# A lower bound from local energies: one C–C π bond and one C–H σ bond of the molecule C=C(C)F

The molecule C₃H₅F (SMILES C=C(C)F, with its heavy atoms numbered from the left). Bond lengths in Å: C1–C2 1.32; C1–H5 1.07. We keep 4 electrons in 4 atom-centred combinations of RHF/6-31G* orbitals, and freeze the other 28. They are 1 = sp(C1→H5), 2 = s(H5), 3 = p(C1), 4 = p(C2). Only the Coulomb integrals (pp|qq) and the larger exchange integrals (pq|pq) are kept, and the mean field of the others is included in h.

H = Σ h_pq E_pq + ½ Σ (pq|rs) (E_pq E_rs − δ_qr E_ps), where E_pq = a†_p↑ a_q↑ + a†_p↓ a_q↓. It is defined by these rounded integrals, in units of 5 millihartree, with h_pq = h_qp and (pq|rs) = (qp|rs) = (rs|pq). Any others are zero.
h11 = −380, h22 = −292, h33 = −336, h44 = −251, h12 = −85, h34 = −34
(11|11) = 163, (11|22) = 101, (11|33) = 120, (11|44) = 65, (22|22) = 164, (22|33) = 74, (22|44) = 47, (33|33) = 118, (33|44) = 68, (44|44) = 127
(13|13) = 13

Proved bounds are rounded outwards, and the gaps between them come from the printed numbers. Means, estimates and other approximate numbers below are rounded one at a time, so a list of them can miss its exact total in the last digit, and one that shows as zero may just be small. The bounds and gains that are used to compare choices come from unrounded coefficients, so a proof with rounded ones can differ from them. Choices that are combined are tuned again together, so their gains do not simply add.

The aim is to bound the lowest energy E with two up and two down electrons from below, using only a guess at the sizes of the ground state's amplitudes.

## A trial state

For an upper bound use a Gutzwiller state ψ. Start from the determinant with these molecular orbitals, given as unnormalized combinations of orbitals 1 to 4:
two electrons in each of (20, 17, 0, 0) and (0, 0, 10, 9)
Expand it in occupations of the original orbitals, and multiply each term by g_p for every doubly occupied p, with g = (0.85, 0.85, 0.7, 0.7).
Let z1 be the number of electrons in orbital 1 minus one, m1 its up electrons minus its down electrons, and so on. Summing exactly over the determinants of ψ gives, after rounding,
⟨z⟩ ≈ (0.14, −0.14, 0.07, −0.07)
⟨z²⟩ ≈ (0.43, 0.43, 0.33, 0.33)
The off-diagonal elements of h contribute −230.063 to its energy and the rest of H −750.277, both rounded up, so E ≤ −980.34.

## One square for each pair of determinants

Choose any positive number u_I for each determinant I. If H connects I and J by the element t, take the vector v = u_J |I⟩ ± u_I |J⟩, with the sign of t. The nonnegative operator |t| v v†/(u_I u_J) has that same element, and has |t| u_J/u_I and |t| u_I/u_J on its diagonal. Subtracting one of these for every such pair leaves a diagonal operator, with the values
e_I = H_II − Σ_J |H_IJ| u_J/u_I, summed over J ≠ I.
So E is at least the lowest of these local energies, which is Barta's inequality. The off-diagonal elements of H are the h_pq, for an electron that moves between p and q, and the exchange integrals (pq|pq), for two opposite spins that change places or a pair that moves. Measure the local energies from −797, the lowest H_II, and write a determinant by what each orbital holds.

Taking every u = 1 gives Gershgorin's bound.

The lowest local energies are those of these determinants, and of any with the same sum:
|↑↓↑↓⟩: 0 − 2·85 − 2·34 = −238
|↑↓↓↑⟩: 13 − 2·85 − 2·34 − 13 = −238
|20↑↓⟩: 38 − 2·85 − 2·34 = −200
So E ≥ −797 − 238 = −1035. The mean local energy, weighted by u², is about −91.94.
That mean is the energy of u itself when the signs are ignored, so no choice of u can give a bound above it.

## Improving the guess

Raising u for a determinant raises its own local energy and lowers its neighbours'. So u should grow where the local energy is lowest. Take u to be a product of factors g^f, like a Jastrow factor, where each f is a simple function of the occupations. These are the families to try:
- each orbital's charge: z1, z2, z3, z4
- Gutzwiller factors: z1², z2², z3², z4²
- spins across the strong hops: m1 m2, m3 m4
- charges across the strong hops: z1 z2, z3 z4
- both ends of a strong hop charged: z1² z2², z3² z4²
- other pairs of charges: z1 z3, z1 z4, z2 z3, z2 z4
- other coupled spins: m1 m3
A family is promising if it accounts for much of the variation in the local energy. So each round shows the share of its variance, weighted by u², that a least-squares fit gains from the family. But the bound depends only on the lowest local energies, so a family helps only if it tells those determinants from their neighbours. The last column is the lowest local energy with that family added, when all the g are tuned to make it highest (computed, not proved). We take the best by that column, for up to four rounds. After each choice we tune the g with a preference for values near 1, round them, and then adjust them in steps of 0.01 to raise the bound. That preference, as well as the rounding, can leave the bound below the value in the table.

## Round 1

| family | share of the variance | lowest local energy |
| --- | --- | --- |
| each orbital's charge | 5% | −238.0 |
| Gutzwiller factors | 18% | −205.2 |
| spins across the strong hops | 51% | −205.2 |
| charges across the strong hops | 36% | −209.1 |
| both ends of a strong hop charged | 0% | −205.2 |
| other pairs of charges | 68% | −238.0 |
| other coupled spins | 7% | −238.0 |

Take Gutzwiller factors. Tuning, rounding and adjusting the g gives
u = 0.95^(z1²) · 0.95^(z2²) · 0.87^(z3²) · 0.88^(z4²)

The lowest local energies are those of these determinants, and of any with the same sum, where the ratios are shown rounded:
|↑↓↑↓⟩: 0 − 170·0.9025 − 68·0.7656 ≈ −205.49
|↑↓↓↑⟩: 13 − 170·0.9025 − 68·0.7656 − 13·1.0000 ≈ −205.49
|2002⟩: 85 − 170·1.1080 − 68·1.3062 − 13·1.0000 ≈ −205.18
So E ≥ −797 − 205.49 = −1002.49. The mean local energy, weighted by u², is about −98.37.

## Round 2

| family | share of the variance | lowest local energy |
| --- | --- | --- |
| each orbital's charge | 5% | −198.4 |
| spins across the strong hops | 46% | −205.2 |
| charges across the strong hops | 53% | −200.7 |
| both ends of a strong hop charged | 18% | −205.2 |
| other pairs of charges | 54% | −200.5 |
| other coupled spins | 10% | −205.2 |

Take each orbital's charge. Tuning, rounding and adjusting the g gives
u = 0.93^(z1²) · 0.93^(z2²) · 0.87^(z3²) · 0.88^(z4²) · 1.02^(z1) · 0.95^(z2) · 1.01^(z3) · 1.02^(z4)

The lowest local energies are those of these determinants, and of any with the same sum, where the ratios are shown rounded:
|↑↓↑↓⟩: 0 − 85·0.92863 − 85·0.80554 − 34·0.77318 − 34·0.75809 ≈ −199.47
|↑↓↓↑⟩: 13 − 85·0.92863 − 85·0.80554 − 34·0.77318 − 34·0.75809 − 13·1.00000 ≈ −199.47
|2002⟩: 85 − 170·1.07686 − 68·1.29336 − 13·0.98049 ≈ −198.76
So E ≥ −797 − 199.47 = −996.47. The mean local energy, weighted by u², is about −100.14.

## Round 3

| family | share of the variance | lowest local energy |
| --- | --- | --- |
| spins across the strong hops | 47% | −198.4 |
| charges across the strong hops | 56% | −193.9 |
| both ends of a strong hop charged | 19% | −198.4 |
| other pairs of charges | 57% | −187.5 |
| other coupled spins | 10% | −198.4 |

Take other pairs of charges. Tuning, rounding and adjusting the g gives
u = 0.91^(z1²) · 0.91^(z2²) · 0.83^(z3²) · 0.82^(z4²) · 1.05^(z1) · 0.91^(z2) · 1.09^(z3) · 0.97^(z4) · 1.52^(z1 z3) · 1.58^(z1 z4) · 1.58^(z2 z3) · 1.52^(z2 z4)

The lowest local energies are those of these determinants, and of any with the same sum, where the ratios are shown rounded:
|↑↓↑↓⟩: 0 − 85·0.9555 − 85·0.7177 − 34·0.7648 − 34·0.6057 ≈ −188.82
|↑↓↓↑⟩: 13 − 85·0.9555 − 85·0.7177 − 34·0.7648 − 34·0.6057 − 13·1.0000 ≈ −188.82
|2020⟩: 100 − 170·1.1308 − 68·1.4128 ≈ −188.31
So E ≥ −797 − 188.82 = −985.82. The mean local energy, weighted by u², is about −130.59.

## Round 4

| family | share of the variance | lowest local energy |
| --- | --- | --- |
| spins across the strong hops | 53% | −187.5 |
| charges across the strong hops | 0% | −187.5 |
| both ends of a strong hop charged | 1% | −187.5 |
| other coupled spins | 13% | −187.5 |

None of these beats the previous table's best by more than 2 millihartree, so stop.

## Where the slack is

The bound is about 5.48 below the upper bound. In ψ the squares account for 2.99 of that, and local energies above the lowest for 2.48. Rounding accounts for the remaining 0.01. A perfect u would give about −980.91 (computed, not proved), which is the lowest energy if every off-diagonal element of H is made negative. That is E itself, to these digits, so the fermions' signs cost nothing here.

## Result

So −985.82 ≤ E ≤ −980.34 is proved for this Hamiltonian. The window is 5.48 wide (about 27 millihartree). Diagonalizing in floating point gives E ≈ −980.91, which isn't part of the proof.

# The same method for one C–C π bond and one C–H σ bond of the molecule C=C(C)F with its C1–H5 and C1–H6 bonds stretched to 1.40 Å

The molecule C₃H₅F (SMILES C=C(C)F, with its heavy atoms numbered from the left), with its C1–H5 and C1–H6 bonds stretched from 1.07 to 1.40 Å. Bond lengths in Å: C1–C2 1.32. We keep 4 electrons in 4 atom-centred combinations of RHF/6-31G* orbitals, and freeze the other 28. They are 1 = sp(C1→H5), 2 = s(H5), 3 = p(C1), 4 = p(C2). Only the Coulomb integrals (pp|qq) and the larger exchange integrals (pq|pq) are kept, and the mean field of the others is included in h.

H = Σ h_pq E_pq + ½ Σ (pq|rs) (E_pq E_rs − δ_qr E_ps), where E_pq = a†_p↑ a_q↑ + a†_p↓ a_q↓. It is defined by these rounded integrals, in units of 5 millihartree, with h_pq = h_qp and (pq|rs) = (qp|rs) = (rs|pq). Any others are zero.
h11 = −364, h22 = −280, h33 = −323, h44 = −247, h12 = −53, h34 = −34
(11|11) = 151, (11|22) = 85, (11|33) = 115, (11|44) = 63, (22|22) = 148, (22|33) = 64, (22|44) = 43, (33|33) = 119, (33|44) = 68, (44|44) = 127
(13|13) = 12

The aim is to bound the lowest energy E with two up and two down electrons from below, using only a guess at the sizes of the ground state's amplitudes.

## A trial state

For an upper bound use a Gutzwiller state ψ. Start from the determinant with these molecular orbitals, given as unnormalized combinations of orbitals 1 to 4:
two electrons in each of (10, 9, 0, 0) and (0, 0, 10, 9)
Expand it in occupations of the original orbitals, and multiply each term by g_p for every doubly occupied p, with g = (0.75, 0.75, 0.7, 0.7).
Summing exactly over the determinants of ψ gives, after rounding,
⟨z⟩ ≈ (0.08, −0.08, 0.07, −0.07)
⟨z²⟩ ≈ (0.37, 0.37, 0.33, 0.33)
The off-diagonal elements of h contribute −165.29 to its energy and the rest of H −742.19, both rounded up, so E ≤ −907.48.

## One square for each pair of determinants

The off-diagonal elements of H are the h_pq, for an electron that moves between p and q, and the exchange integrals (pq|pq), for two opposite spins that change places or a pair that moves. Measure the local energies from −788, the lowest H_II, and write a determinant by what each orbital holds.

Taking every u = 1 gives Gershgorin's bound.

The lowest local energies are those of these determinants, and of any with the same sum:
|↑↓↑↓⟩: 0 − 2·53 − 2·34 = −174
|↑↓↓↑⟩: 12 − 2·53 − 2·34 − 12 = −174
|↑↓20⟩: 48 − 2·53 − 2·34 = −126
So E ≥ −788 − 174 = −962. The mean local energy, weighted by u², is about −50.08.

## Improving the guess

Take u to be a product of factors g^f, like a Jastrow factor, where each f is a simple function of the occupations. These are the families to try:
- each orbital's charge: z1, z2, z3, z4
- Gutzwiller factors: z1², z2², z3², z4²
- spins across the strong hops: m1 m2, m3 m4
- charges across the strong hops: z1 z2, z3 z4
- both ends of a strong hop charged: z1² z2², z3² z4²
- other pairs of charges: z1 z3, z1 z4, z2 z3, z2 z4
- other coupled spins: m1 m3
The last column is the lowest local energy with that family added, when all the g are tuned to make it highest (computed, not proved).

## Round 1

| family | share of the variance | lowest local energy |
| --- | --- | --- |
| each orbital's charge | 3% | −174.0 |
| Gutzwiller factors | 29% | −137.0 |
| spins across the strong hops | 48% | −137.0 |
| charges across the strong hops | 28% | −142.5 |
| both ends of a strong hop charged | 2% | −137.0 |
| other pairs of charges | 70% | −174.0 |
| other coupled spins | 6% | −174.0 |

Take spins across the strong hops. Tuning, rounding and adjusting the g gives
u = 0.79^(m1 m2) · 0.78^(m3 m4)

The lowest local energies are those of these determinants, and of any with the same sum, where the ratios are shown rounded:
|↑↓↑↓⟩: 0 − 106·0.79 − 68·0.78 ≈ −136.78
|20↑↓⟩: 53 − 106·1.26582 − 68·0.78000 ≈ −134.22
|2002⟩: 96 − 106·1.2658 − 68·1.2821 − 12·1.0000 ≈ −137.36
So E ≥ −788 − 137.36 = −925.36. The mean local energy, weighted by u², is about −71.72.

## Round 2

| family | share of the variance | lowest local energy |
| --- | --- | --- |
| each orbital's charge | 4% | −135.3 |
| Gutzwiller factors | 5% | −137.0 |
| charges across the strong hops | 35% | −133.6 |
| both ends of a strong hop charged | 1% | −137.0 |
| other pairs of charges | 50% | −130.9 |
| other coupled spins | 1% | −134.8 |

Take other pairs of charges. Tuning, rounding and adjusting the g gives
u = 0.78^(m1 m2) · 0.71^(m3 m4) · 1.09^(z1 z3) · 1.12^(z1 z4) · 1.12^(z2 z3) · 1.09^(z2 z4)

The lowest local energies are those of these determinants, and of any with the same sum, where the ratios are shown rounded:
|↑↓↑↓⟩: 0 − 106·0.78 − 68·0.71 ≈ −130.96
|20↑↓⟩: 53 − 106·1.28205 − 34·0.74962 − 34·0.67247 ≈ −131.25
|2002⟩: 96 − 106·1.2143 − 68·1.3340 − 12·0.6355 ≈ −131.05
So E ≥ −788 − 131.25 = −919.25. The mean local energy, weighted by u², is about −85.05.

## Round 3

| family | share of the variance | lowest local energy |
| --- | --- | --- |
| each orbital's charge | 5% | −123.8 |
| Gutzwiller factors | 2% | −130.9 |
| charges across the strong hops | 2% | −130.9 |
| both ends of a strong hop charged | 2% | −130.9 |
| other coupled spins | 0% | −129.8 |

Take each orbital's charge. Tuning, rounding and adjusting the g gives
u = 0.73^(m1 m2) · 0.68^(m3 m4) · 1.49^(z1 z3) · 1.57^(z1 z4) · 1.57^(z2 z3) · 1.49^(z2 z4) · 1.05^(z1) · 0.94^(z2) · 1.07^(z3) · 0.96^(z4)

The lowest local energies are those of these determinants, and of any with the same sum, where the ratios are shown rounded:
|↑↓↑↓⟩: 0 − 53·0.815 − 53·0.654 − 34·0.758 − 34·0.610 ≈ −124.37
|0220⟩: 105 − 106·1.3782 − 68·1.1884 − 12·0.1585 ≈ −123.80
|2020⟩: 120 − 106·1.3616 − 68·1.4649 ≈ −123.94
So E ≥ −788 − 124.37 = −912.37. The mean local energy, weighted by u², is about −103.71.

## Round 4

| family | share of the variance | lowest local energy |
| --- | --- | --- |
| Gutzwiller factors | 5% | −123.8 |
| charges across the strong hops | 5% | −123.8 |
| both ends of a strong hop charged | 6% | −123.8 |
| other coupled spins | 1% | −121.0 |

Take other coupled spins. Tuning, rounding and adjusting the g gives
u = 0.74^(m1 m2) · 0.68^(m3 m4) · 1.5^(z1 z3) · 1.58^(z1 z4) · 1.58^(z2 z3) · 1.5^(z2 z4) · 1.05^(z1) · 0.94^(z2) · 1.07^(z3) · 0.96^(z4) · 1.04^(m1 m3)

The lowest local energies are those of these determinants, and of any with the same sum, where the ratios are shown rounded:
|2002⟩: 96 − 106·1.0904 − 68·1.4773 − 12·0.1666 ≈ −122.04
|0220⟩: 105 − 106·1.3605 − 68·1.1892 − 12·0.1545 ≈ −121.93
|2020⟩: 120 − 106·1.3423 − 68·1.4639 ≈ −121.83
So E ≥ −788 − 122.04 = −910.04. The mean local energy, weighted by u², is about −104.12.

## Where the slack is

The bound is about 2.56 below the upper bound. In ψ the squares account for 1.18 of that, and local energies above the lowest for 1.38. A perfect u would give about −908.19 (computed, not proved), which is the lowest energy if every off-diagonal element of H is made negative. That is E itself, to these digits, so the fermions' signs cost nothing here.

## Result

So −910.04 ≤ E ≤ −907.48 is proved for this Hamiltonian. The window is 2.56 wide (about 13 millihartree). Diagonalizing in floating point gives E ≈ −908.19, which isn't part of the proof.

# The same method for one C–C π bond and one C–H σ bond of the molecule C=C(C)F with its C1–H5 and C1–H6 bonds stretched to 1.90 Å

The molecule C₃H₅F (SMILES C=C(C)F, with its heavy atoms numbered from the left), with its C1–H5 and C1–H6 bonds stretched from 1.07 to 1.90 Å. Bond lengths in Å: C1–C2 1.32. We keep 4 electrons in 4 atom-centred combinations of RHF/6-31G* orbitals, and freeze the other 28. They are 1 = sp(C1→H5), 2 = s(H5), 3 = p(C1), 4 = p(C2). Only the Coulomb integrals (pp|qq) and the larger exchange integrals (pq|pq) are kept, and the mean field of the others is included in h.

H = Σ h_pq E_pq + ½ Σ (pq|rs) (E_pq E_rs − δ_qr E_ps), where E_pq = a†_p↑ a_q↑ + a†_p↓ a_q↓. It is defined by these rounded integrals, in units of 5 millihartree, with h_pq = h_qp and (pq|rs) = (qp|rs) = (rs|pq). Any others are zero.
h11 = −357, h22 = −252, h33 = −319, h44 = −246, h12 = −30, h34 = −34
(11|11) = 141, (11|22) = 69, (11|33) = 111, (11|44) = 60, (22|22) = 121, (22|33) = 56, (22|44) = 39, (33|33) = 120, (33|44) = 69, (44|44) = 128
(13|13) = 12

The aim is to bound the lowest energy E with two up and two down electrons from below, using only a guess at the sizes of the ground state's amplitudes.

## A trial state

For an upper bound use a Gutzwiller state ψ. Start from the determinant with these molecular orbitals, given as unnormalized combinations of orbitals 1 to 4:
two electrons in each of (5, 4, 0, 0) and (0, 0, 10, 9)
Expand it in occupations of the original orbitals, and multiply each term by g_p for every doubly occupied p, with g = (0.6, 0.6, 0.7, 0.7).
Summing exactly over the determinants of ψ gives, after rounding,
⟨z⟩ ≈ (0.12, −0.12, 0.07, −0.07)
⟨z²⟩ ≈ (0.28, 0.28, 0.33, 0.33)
The off-diagonal elements of h contribute −116.628 to its energy and the rest of H −743.824, both rounded up, so E ≤ −860.45.

## One square for each pair of determinants

The off-diagonal elements of H are the h_pq, for an electron that moves between p and q, and the exchange integrals (pq|pq), for two opposite spins that change places or a pair that moves. Measure the local energies from −782, the lowest H_II, and write a determinant by what each orbital holds.

Taking every u = 1 gives Gershgorin's bound.

The lowest local energies are those of these determinants, and of any with the same sum:
|↑↓↑↓⟩: 0 − 2·34 − 2·30 = −128
|↑↓↓↑⟩: 12 − 2·34 − 2·30 − 12 = −128
|20↑↓⟩: 43 − 2·34 − 2·30 = −85
So E ≥ −782 − 128 = −910. The mean local energy, weighted by u², is about −22.50.

## Improving the guess

Take u to be a product of factors g^f, like a Jastrow factor, where each f is a simple function of the occupations. These are the families to try:
- each orbital's charge: z1, z2, z3, z4
- Gutzwiller factors: z1², z2², z3², z4²
- spins across the strong hops: m1 m2, m3 m4
- charges across the strong hops: z1 z2, z3 z4
- both ends of a strong hop charged: z1² z2², z3² z4²
- other pairs of charges: z1 z3, z1 z4, z2 z3, z2 z4
- other coupled spins: m1 m3
The last column is the lowest local energy with that family added, when all the g are tuned to make it highest (computed, not proved).

## Round 1

| family | share of the variance | lowest local energy |
| --- | --- | --- |
| each orbital's charge | 13% | −128.0 |
| Gutzwiller factors | 36% | −96.6 |
| spins across the strong hops | 39% | −96.6 |
| charges across the strong hops | 17% | −102.9 |
| both ends of a strong hop charged | 4% | −96.6 |
| other pairs of charges | 62% | −128.0 |
| other coupled spins | 4% | −128.0 |

Take spins across the strong hops. Tuning, rounding and adjusting the g gives
u = 0.76^(m1 m2) · 0.75^(m3 m4)

The lowest local energies are those of these determinants, and of any with the same sum, where the ratios are shown rounded:
|↑↓↑↓⟩: 0 − 68·0.75 − 60·0.76 ≈ −96.60
|↑↓20⟩: 46 − 68·1.33333 − 60·0.76000 ≈ −90.27
|2002⟩: 85 − 68·1.3333 − 60·1.3158 − 12·1.0000 ≈ −96.61
So E ≥ −782 − 96.62 = −878.62. The mean local energy, weighted by u², is about −42.33.

## Round 2

| family | share of the variance | lowest local energy |
| --- | --- | --- |
| each orbital's charge | 13% | −93.2 |
| Gutzwiller factors | 6% | −96.6 |
| charges across the strong hops | 24% | −94.0 |
| both ends of a strong hop charged | 0% | −96.6 |
| other pairs of charges | 43% | −91.0 |
| other coupled spins | 0% | −94.2 |

Take other pairs of charges. Tuning, rounding and adjusting the g gives
u = 0.71^(m1 m2) · 0.72^(m3 m4) · 1.09^(z1 z3) · 1.13^(z1 z4) · 1.13^(z2 z3) · 1.09^(z2 z4)

The lowest local energies are those of these determinants, and of any with the same sum, where the ratios are shown rounded:
|↑↓↑↓⟩: 0 − 68·0.72 − 60·0.71 ≈ −91.56
|20↑↓⟩: 43 − 60·1.40845 − 34·0.77381 − 34·0.66993 ≈ −90.59
|↑↓20⟩: 46 − 68·1.3889 − 30·0.7631 − 30·0.6606 ≈ −91.16
So E ≥ −782 − 91.56 = −873.56. The mean local energy, weighted by u², is about −52.98.

## Round 3

| family | share of the variance | lowest local energy |
| --- | --- | --- |
| each orbital's charge | 16% | −83.1 |
| Gutzwiller factors | 0% | −91.0 |
| charges across the strong hops | 0% | −91.0 |
| both ends of a strong hop charged | 0% | −91.0 |
| other coupled spins | 0% | −89.8 |

Take each orbital's charge. Tuning, rounding and adjusting the g gives
u = 0.62^(m1 m2) · 0.67^(m3 m4) · 1.45^(z1 z3) · 1.55^(z1 z4) · 1.55^(z2 z3) · 1.45^(z2 z4) · 1.15^(z1) · 0.93^(z2) · 1.04^(z3) · 0.94^(z4)

The lowest local energies are those of these determinants, and of any with the same sum, where the ratios are shown rounded:
|↑↓↑↓⟩: 0 − 34·0.741277 − 30·0.766667 − 34·0.605577 − 30·0.501391 ≈ −83.83
|2002⟩: 85 − 68·1.4451 − 60·1.1415 − 12·0.1417 ≈ −83.46
|2020⟩: 111 − 68·1.5415 − 60·1.4905 ≈ −83.25
So E ≥ −782 − 83.84 = −865.84. The mean local energy, weighted by u², is about −69.22.

## Round 4

| family | share of the variance | lowest local energy |
| --- | --- | --- |
| Gutzwiller factors | 1% | −83.1 |
| charges across the strong hops | 1% | −83.1 |
| both ends of a strong hop charged | 2% | −83.1 |
| other coupled spins | 1% | −80.0 |

Take other coupled spins. Tuning, rounding and adjusting the g gives
u = 0.62^(m1 m2) · 0.69^(m3 m4) · 1.41^(z1 z3) · 1.52^(z1 z4) · 1.51^(z2 z3) · 1.41^(z2 z4) · 1.16^(z1) · 0.92^(z2) · 1.03^(z3) · 0.91^(z4) · 1.06^(m1 m3)

The lowest local energies are those of these determinants, and of any with the same sum, where the ratios are shown rounded:
|↑↓↑↓⟩: 0 − 34·0.7368 − 30·0.7375 − 34·0.5751 − 30·0.4639 ≈ −80.65
|↑↓↓↑⟩: 12 − 34·0.828 − 30·0.829 − 34·0.646 − 30·0.521 − 12·0.183 ≈ −80.81
|20↑↓⟩: 43 − 30·1.3560 − 30·1.2068 − 34·0.7038 − 34·0.6765 ≈ −80.81
So E ≥ −782 − 80.82 = −862.82. The mean local energy, weighted by u², is about −69.02.

## Where the slack is

The bound is about 2.37 below the upper bound. In ψ the squares account for 1.15 of that, and local energies above the lowest for 1.22. A perfect u would give about −861.44 (computed, not proved), which is the lowest energy if every off-diagonal element of H is made negative. That is E itself, to these digits, so the fermions' signs cost nothing here.

## Result

So −862.82 ≤ E ≤ −860.45 is proved for this Hamiltonian. The window is 2.37 wide (about 12 millihartree). Diagonalizing in floating point gives E ≈ −861.44, which isn't part of the proof.